The saturation field of a spin-½ Heisenberg strip with two sites, one square and four pentagons per cell

Each cell n ∈ ℤ has spins aₙ and bₙ of length ½ (ħ = 1), and

H = H₀ − h Sᶻ_total, with H₀ = Σₙ [aₙ·aₙ₊₁ + 0.25 (aₙ·bₙ₊₁ + bₙ·aₙ₊₂) + bₙ·bₙ₊₂].

Bracket h_sat, the least h at which the polarized state is a ground state.

Upper bounds are rounded up.

The polarized state has ⟨H₀⟩ = 2 × 1/4 + 2 × 0.25 × 1/4 = 0.625 per cell. A magnon (one spin lowered by a step) of momentum k costs an eigenvalue of h + T, where the Hermitian matrix T has

T_aa = −1.25 + cos k, T_bb = −1.25 + cos 2k, T_ab = 0.125 (e^(ik) + e^(−2ik)).

With u = cos k, det(h + T) = h² + 2u²h + uh − 3.5h + 1.875u³ − 2.5u² − (69/32)u + 89/32. This is h(h − 0.5) at k = 0 and (h − 2.25)(h − 0.25) at k = π. Over all k, the largest root in h occurs at k ≈ 0.510π. Below it a magnon lowers the energy, so h_sat ≥ h₁ ≈ 2.28219.

For each spin let ν = ½ − Sᶻ and β = S⁺. Then, summing the quadratic form over sites, H = const + β†(h + T)β + V, with

V = Σₙ [ν(aₙ)ν(aₙ₊₁) + 0.25 [ν(aₙ)ν(bₙ₊₁) + ν(bₙ)ν(aₙ₊₂)] + ν(bₙ)ν(bₙ₊₂)].

Every part is nonnegative at h₁, so h_sat = h₁ exactly.

For comparison, H is the sum of the translates of

K = a₂·a₃ + (1/4) (a₂·b₃ + b₁·a₃) + b₁·b₃ − h[(1/2) (aᶻ₂ + aᶻ₃) + (1/3) (bᶻ₁ + bᶻ₂ + bᶻ₃)],

whose polarized state lies below all its states with 1, 2, 3 and 4 magnons beyond h ≈ 3.453, 2.583, 1.844 and 0.800 respectively (no larger number needs more than the highest of these), so h_sat ≤ 3.453. Adding to K the best terms that cancel between translates gives 2.28220.

With coupling g on aₙ·aₙ₊₁ + bₙ·bₙ₊₂, the cluster b₁…b₄ confirms each h₁ as h_sat to 0.00001:

g | h₁ | reached at
−1 | 0.5 | k = 0
0.25 | 0.8858 | k ≈ 0.607π
0.5 | 1.3188 | k ≈ 0.541π
1.5 | 3.2711 | k ≈ 0.504π
2 | 4.2657 | k ≈ 0.502π
3 | 6.2605 | k ≈ 0.501π